Which of P, Q, G, T1 and T2 are needed: 9 electrons in 7 orbitals of CH₂=CHCH₂···H···SCH₃ with H1 1.49 Å from C2 and 1.45 Å from S

The reacting complex CH₂=CHCH₂···H···SCH₃, with H1 1.49 Å from C2 and 1.45 Å from S, in a straight line. Bond lengths in Å: C3–C4 1.32. We keep 9 electrons in 7 localized ROHF/6-31G* orbitals of the doublet, and freeze the other 40. Filled in the mean field: 1 = sp(S), 2 = σ(H1–S), 3 = π(C3–C4), 4 = p(S). Half filled: 5 = sp(C2) + p(S). Empty: 6 = π*(C3–C4), 7 = σ*(C2–H1–S).

H = Σ h_pq E_pq + ½ Σ (pq|rs)(E_pq E_rs − δ_qr E_ps), where E_pq = a_p†a_q + b_p†b_q, and a and b annihilate up and down electrons. Our bounds are for this finite model, defined by these rounded integrals, with h_pq = h_qp, (pq|rs) = (qp|rs) = (rs|pq) and all others zero. Repulsion integrals under 15 were replaced by their mean field. All energies are in millihartree.
h11 = −3221, h22 = −3263, h33 = −1930, h44 = −2830, h55 = −2411, h66 = −1601, h77 = −2423, h12 = −211, h13 = 8, h15 = 85, h17 = −137, h23 = −48, h25 = 207, h26 = 15, h27 = −6, h34 = −1, h35 = −169, h36 = −74, h37 = −18, h56 = 101, h57 = 267, h67 = −30
(11|11) = 563, (11|22) = 346, (11|33) = 127, (11|44) = 453, (11|55) = 248, (11|66) = 127, (11|77) = 340, (22|22) = 562, (22|33) = 175, (22|44) = 357, (22|55) = 362, (22|66) = 177, (22|77) = 523, (33|33) = 443, (33|44) = 128, (33|55) = 237, (33|66) = 456, (33|77) = 184, (44|44) = 462, (44|55) = 245, (44|66) = 128, (44|77) = 336, (55|55) = 424, (55|66) = 242, (55|77) = 382, (66|66) = 496, (66|77) = 187, (77|77) = 536
(12|12) = 24, (14|14) = 86, (15|15) = 27, (17|17) = 31, (24|24) = 19, (25|25) = 76, (27|27) = 119, (35|35) = 23, (36|36) = 127, (56|56) = 19, (57|57) = 79
(11|15) = 40, (11|25) = −85, (11|27) = 51, (11|35) = 20, (11|56) = −16, (11|57) = −88, (22|12) = 41, (22|15) = −37, (22|17) = 48, (22|25) = −35, (22|27) = −94, (22|35) = 39, (22|36) = 21, (22|56) = −33, (22|57) = −38, (33|15) = −17, (33|25) = 36, (33|35) = −37, (33|56) = 27, (33|57) = 42, (44|12) = 21, (44|17) = 24, (44|25) = −77, (44|27) = 36, (44|35) = 21, (44|56) = −16, (44|57) = −75, (55|15) = −33, (55|23) = 15, (55|25) = 61, (55|26) = −15, (55|27) = −17, (55|35) = 46, (55|36) = 23, (55|37) = 18, (55|56) = −42, (55|57) = 70, (55|67) = −17, (66|15) = −18, (66|25) = 38, (66|35) = −38, (66|36) = 18, (66|56) = 30, (66|57) = 45, (77|12) = 22, (77|15) = −29, (77|17) = 34, (77|27) = −106, (77|35) = 43, (77|36) = 23, (77|56) = −38
(12|15) = −18, (12|17) = 25, (12|25) = −18, (14|24) = 17, (14|47) = 17, (15|17) = −22, (15|57) = −17, (25|27) = −29, (25|57) = 64, (35|36) = 23, (35|56) = −18, (36|56) = −26

We want the energy E of the lowest doublet to within 1. In which order should the standard conditions be added, and which make others redundant? The variational 2-RDM (two-electron reduced density matrix) lower bound, or bootstrap, is a semidefinite program. Its unknowns are the one- and two-body moments (expectation values), and it minimizes ⟨H⟩ under conditions that the true state meets. The moments that it finds, the minimizer, need not be those of any state. They can be taken real, and averaged over spin rotations. For an open shell, averaging over rotations makes the program smaller but the bound weaker. They obey the sum rules ⟨N⟩ = 9, ⟨E_pq N⟩ = 9⟨E_pq⟩ and ⟨S²⟩ = ¾. The usual conditions are ⟨O†O⟩ ≥ 0 for every O that removes two electrons (the P condition), adds two (Q) or moves one (G), and each splits into a singlet and a triplet block by the spin of O. We start with P alone. We leave aside doublet T2, which is by far the largest block. At each step we try several further conditions, and keep the cheapest that meets the target, or else the cheapest that gains at least half as much as the best.

For orbital 1, say, α1 = a1†a1, β1 = b1†b1, α1′ = 1 − α1, n1 = E11, m1 = 2 − n1, S1 is its spin, and z1, s1 and d1 project on zero, single and double occupation. A configuration lists the number of electrons in each orbital. The upper bound comes from a trial state, here the lowest doublet eigenvector, at −14772.413. Its main configurations, with their weights rounded down, are 2222100 93.4%, 2202120 2.9%, 2122101 1.2%, 2212110 0.65%, 2022102 0.60%, 2122200 0.22%. Numbers are computed in floating point unless they are called proved. Proved bounds are rounded outwards. Unproved energies and gains can be off by 1 in their last digit, as we round them so that they add up. Working uses the printed numbers, an expectation value given without working uses the unrounded moments, and a 0 may be a small number rounded.

Step 1. P alone gives −19493.538, which leaves a gap of 4721.125. We show a few of the moments, rounded, in units of 10⁻³. We mostly pick ones that differ a lot from the trial state's, or that a test below depends on.
moment | meaning | trial state | minimizer
m4 | holes in p(S) | 0 | 2000
z3 | π(C3–C4) empty | 32 | −3005
m1m3 | holes in sp(S) times holes in π(C3–C4) | 0 | 9462
S1·S3 | spin correlation of sp(S) and π(C3–C4) | 0 | −3086
E21 | an electron from sp(S) to σ(H1–S) | 9 | 1726
E52 | an electron from σ(H1–S) to orbital 5 | 53 | −580
E21m3 | an electron from sp(S) to σ(H1–S), times holes in π(C3–C4) | 1 | −10518
Against the trial state, the minimizer changes the terms of H that move no electrons by −2487.85. Among the others, it saves most on moving an electron from sp(S) to σ(H1–S) (−726.02), then an electron from σ(H1–S) to orbital 5 (−628.20), then an electron from orbital 5 to σ*(C2–H1–S) (−249.63).

To find the numbered tests, we scan thousands of simple inequalities at the minimizer, and pick a few that it breaks, favouring short ones with a large estimated gain.

(1) This tests a diagonal element of Q on π(C3–C4), with u = a3†b3†.
⟨u†u⟩ = ⟨α3′β3′⟩ = −3005, which is impossible. The trial state gives 32.

(2) This tests the amplitude for moving an electron from sp(S) to σ(H1–S) with the G operators u = b1†b2, v = α3′ and w = β3.
⟨u†u⟩ = ⟨β1′β2⟩ = ⟨β1′ − β1′β2′⟩ = −199 − (−928) = 729
⟨v†v⟩ = ⟨α3′⟩ = −1005, which is already impossible
⟨w†w⟩ = ⟨β3⟩ = ⟨1 − β3′⟩ = 1000 − (−1005) = 2005
⟨u†v⟩ = ⟨b2†b1α3′⟩ = −3087
⟨u†w⟩ = ⟨b2†b1 − b2†b1β3′⟩ = 863 − (−2172) = 3035
⟨v†w⟩ = ⟨α3′ − α3′β3′⟩ = −1005 − (−3005) = 2000
For O = u + v − w, ⟨O†O⟩ = 729 + (−1005) + 2005 + 2(−3087) − 2(3035) − 2(2000) = −14515, which is impossible. The trial state gives 985.

Erdahl's T1 condition is ⟨O†O + OO†⟩ ≥ 0 for any sum O of products of three annihilators. The three-body terms cancel. T2 is like T1, but for products of a creator followed by two annihilators. Doublet or quartet limits O to that spin.
A condition's cost is its number of Lagrange multipliers: one for an equation or inequality, and r(r + 1)/2 for each spin block with r rows, which makes 3724 for P, Q and G. Its least eigenvalue is that of its matrix at the current minimizer, in the moments' units, with a row for each distinct product of operators. Its gain is the rise in the bound when we add it and solve again.
condition | cost | least eigenvalue | gain
singlet Q | 406 | −3168 | 2676.190
triplet Q | 231 | −1317 | 2125.596
singlet G | 1225 | −14221 | 4612.828
triplet G | 1225 | −7118 | 3412.669
doublet T1 | 6328 | −3332 | 3510.008
quartet T1 | 630 | −1319 | 1932.662
quartet T2 | 10878 | −7288 | 4250.537
We keep singlet Q, and the gap falls to 2044.935.

Step 2.
moment | meaning | trial state | minimizer
m1 | holes in sp(S) | 4 | −1323
m4 | holes in p(S) | 0 | 1692
z3 | π(C3–C4) empty | 32 | 0
m3n6 | holes in π(C3–C4) times electrons in π*(C3–C4) | 134 | 1991
E52 | an electron from σ(H1–S) to orbital 5 | 53 | −83

(3) This tests a diagonal element of T1 on π(C3–C4) and π*(C3–C4), with u = a3b3a6, writing (u,v) for ⟨u†v + vu†⟩.
(u,u) = ⟨α3β3α6 + α3′β3′α6′⟩ = ⟨α6 + α3′β3′ − α3′α6 − β3′α6⟩ = 499 + 0 − 499 − 497 = −497, which is impossible. The trial state gives 1.1.

(4) X = α1′ + α4′ − β1′ takes integer values, so X(X − 1) ≥ 0.
⟨½X(X − 1)⟩ = ⟨β1′ − α1′β1′ + α1′α4′ − β1′α4′⟩ = −661 − 54 + (−815) − (−398) = −1132, which is impossible. The trial state gives 1.7.

condition | cost | least eigenvalue | gain
triplet Q | 231 | −1309 | 1893.268
singlet G | 1225 | −3448 | 2016.935
triplet G | 1225 | −1502 | 1465.626
doublet T1 | 6328 | −1055 | 1717.316
quartet T1 | 630 | −1460 | 1137.967
quartet T2 | 10878 | −2072 | 1955.511
We keep triplet Q, and the gap falls to 151.667.

Step 3.
moment | meaning | trial state | minimizer
m2n7 | holes in σ(H1–S) times electrons in σ*(C2–H1–S) | 40 | 634
m4n7 | holes in p(S) times electrons in σ*(C2–H1–S) | 0 | 857
S3·S4 | spin correlation of π(C3–C4) and p(S) | 0 | −454
S4·S6 | spin correlation of p(S) and π*(C3–C4) | 0 | −613
E75 | an electron from orbital 5 to σ*(C2–H1–S) | −24 | −127

(5) An odd number of electrons in σ(H1–S) and σ*(C2–H1–S) leaves a net spin. With Y = m2 + 2 m4 − n7 − 1 and T = S2 + S7, Y + 2Tz is odd, so its square is at least 1, and averaging over rotations gives 3Y² + 4T² ≥ 3.
⟨Y²⟩ = ⟨1 − m2 + 3 n7 + 2 z2 + 8 z4 + 2 d7 + 4 m2m4 − 2 m2n7 − 4 m4n7⟩ = 1000 − 336 + 3(440) + 2(19) + 8(0) + 2(46) + 4(40) − 2(634) − 4(857) = −2422
⟨T²⟩ = ⟨¾ s2 + ¾ s7 + 2 S2·S7⟩ = ¾(298) + ¾(348) + 2(−17) = 450.5
⟨3Y² + 4T² − 3⟩ = 3(−2422) + 4(450.5) − 3000 = −8464, which is impossible. The trial state gives 137.

(6) This tests a diagonal element of T1 on p(S) and σ*(C2–H1–S), with u = a4b4a7.
(u,u) = ⟨α4β4α7 + α4′β4′α7′⟩ = ⟨α7 + α4′β4′ − α4′α7 − β4′α7⟩ = 220 + 0 − 214 − 214 = −208, which is impossible. The trial state gives 14.6.

condition | cost | least eigenvalue | gain
singlet G | 1225 | −968 | 137.286
triplet G | 1225 | −432 | 52.409
doublet T1 | 6328 | −426 | 143.139
quartet T1 | 630 | −260 | 98.097
quartet T2 | 10878 | −731 | 132.854
We keep quartet T1, and the gap falls to 53.570.

Step 4.
moment | meaning | trial state | minimizer
m4 | holes in p(S) | 0 | 329
m3n6 | holes in π(C3–C4) times electrons in π*(C3–C4) | 134 | 654
n6n7 | electrons in π*(C3–C4) times electrons in σ*(C2–H1–S) | 2 | 496
S6·S7 | spin correlation of π*(C3–C4) and σ*(C2–H1–S) | 0 | −241
E75 | an electron from orbital 5 to σ*(C2–H1–S) | −24 | −117
Against the trial state, the minimizer changes the terms of H that move no electrons by +155.70. Among the others, it saves most on moving an electron from orbital 5 to σ*(C2–H1–S) (−69.91), then an electron from σ(H1–S) to σ*(C2–H1–S) (−47.10), then an electron from π(C3–C4) to π*(C3–C4) (−27.64).

(7) This tests a diagonal element of T2 on π(C3–C4), π*(C3–C4) and σ*(C2–H1–S), with u = b7†a3a6.
(u,u) = ⟨α3α6β7′ + α3′α6′β7⟩ = ⟨α6 − α3′α6 + α3′β7 − α6β7⟩ = 183 − 162 + 48 − 205 = −136, which is impossible. The trial state gives 3.2.

(8) This tests the amplitude for moving an electron from orbital 5 to π*(C3–C4) with the T1 operators u = a3a6b6 and v = a3a5b6.
(u,u) = ⟨α3α6β6 + α3′α6′β6′⟩ = ⟨α3′ − α3′α6 − α3′β6 + α6β6⟩ = 174 − 162 − 165 + 42 = −111, which is already impossible
(v,v) = ⟨α3α5β6 + α3′α5′β6′⟩ = ⟨α3′ − α3′α5 − α3′β6 + α5β6⟩ = 174 − 73 − 165 + 109 = 45
(u,v) = ⟨−a6†a5α3′ + a6†a5β6⟩ = −29 + (−28) = −57
For O = 2u + v, (O,O) = 4(−111) + 45 + 4(−57) = −627, which is impossible. The trial state gives 8.3.

condition | cost | least eigenvalue | gain
singlet G | 1225 | −335 | 46.587
triplet G | 1225 | −172 | 20.570
doublet T1 | 6328 | −186 | 46.694
quartet T2 | 10878 | −259 | 39.665
We keep singlet G, and the gap falls to 6.983.

Step 5. The unit is now 10⁻⁴.
moment | meaning | trial state | minimizer
m2n6 | holes in σ(H1–S) times electrons in π*(C3–C4) | 23 | 244
m3n6 | holes in π(C3–C4) times electrons in π*(C3–C4) | 1342 | 1488
n6n7 | electrons in π*(C3–C4) times electrons in σ*(C2–H1–S) | 21 | 237
E72² | a pair from σ(H1–S) to σ*(C2–H1–S) | −1564 | −2126
E53E65 | electrons from π(C3–C4) to orbital 5 and from orbital 5 to π*(C3–C4) | 1087 | 1828

(9) This tests the amplitude for moving an electron from π(C3–C4) to π*(C3–C4) with the T1 operators u = a3b5a6, v = a3b3a5 and w = a5a6b6.
(u,u) = ⟨α3β5α6 + α3′β5′α6′⟩ = ⟨α3′ − α3′β5 − α3′α6 + β5α6⟩ = 386 − 202 − 372 + 194 = 6
(v,v) = ⟨α3β3α5 + α3′β3′α5′⟩ = ⟨α5 + α3′β3′ − α3′α5 − β3′α5⟩ = 5048 + 369 − 197 − 202 = 5018
(w,w) = ⟨α5α6β6 + α5′α6′β6′⟩ = ⟨1 − α5 − α6 − β6 + α5α6 + α5β6 + α6β6⟩ = 10000 − 5048 − 388 − 388 + 184 + 194 + 373 = 4927
(u,v) = ⟨a6†b5†b3a5⟩ = 624
(u,w) = ⟨−a5†b6†b5a3⟩ = −624
(v,w) = ⟨a6†b6†b3a3⟩ = −1859
For O = 13u − v + w, (O,O) = 169(6) + 5018 + 4927 − 26(624) + 26(−624) − 2(−1859) = −17771, which is impossible. The trial state gives 1270.

(10) This tests the amplitude for moving an electron from π(C3–C4) to π*(C3–C4) with the T2 operators u = a5†a3a6, v = b5†a3b3 and w = b5†a6b6.
(u,u) = ⟨α3α5′α6 + α3′α5α6′⟩ = ⟨α6 + α3′α5 − α3′α6 − α5α6⟩ = 388 + 197 − 372 − 184 = 29
(v,v) = ⟨α3β3β5′ + α3′β3′β5⟩ = ⟨1 − α3′ − β3′ − β5 + α3′β3′ + α3′β5 + β3′β5⟩ = 10000 − 386 − 386 − 5048 + 369 + 202 + 197 = 4948
(w,w) = ⟨β5′α6β6 + β5α6′β6′⟩ = ⟨β5 − β5α6 − β5β6 + α6β6⟩ = 5048 − 194 − 184 + 373 = 5043
(u,v) = ⟨a6†b5†b3a5⟩ = 624
(u,w) = ⟨−a5†b6†b5a3⟩ = −624
(v,w) = ⟨a6†b6†b3a3⟩ = −1859
For O = 15u − v + w, (O,O) = 225(29) + 4948 + 5043 − 30(624) + 30(−624) − 2(−1859) = −17206, which is impossible. The trial state gives 4970.

condition | cost | least eigenvalue | gain
triplet G | 1225 | −63 | 3.963
doublet T1 | 6328 | −169 | 4.156
quartet T2 | 10878 | −103 | 4.866
We keep triplet G, and the gap falls to 3.020.

We stop here, at our limit of five steps.

The bound falls short of the target.

T2′ extends T2 by letting each of its two squares add its own single annihilators, on any of the same orbitals, to O.
We are left with singlet P, triplet P, singlet Q, triplet Q, quartet T1, singlet G and triplet G, which cost 4354 and leave 3.020. For comparison, P, Q and G leave 4.658, and all nine blocks leave 0.504. Adding all of T2′ to those, at a cost of 74781, would leave 0.058.

For the member of the multiplet with Sz = S, which S₊ annihilates, instead of the average over rotations, P, Q and G alone would cost 10675 and leave an energy gap of 0.698.

For the conditions that we kept, the Lagrange multipliers write H as a constant plus terms with nonnegative expectation values (a sum-of-squares certificate, too long to print). Rounding them and the trial state, checking in exact arithmetic and rounding the result outwards proves −14775.433 ≤ E ≤ −14772.412.
Evaluating the certificate in the trial state shows where the remaining gap is, rounded so as to add up: 0.428 in singlet P, 0.286 in singlet Q, 0.027 in triplet Q, 0.146 in quartet T1, 1.219 in singlet G and 0.914 in triplet G. The other condition has under 0.001.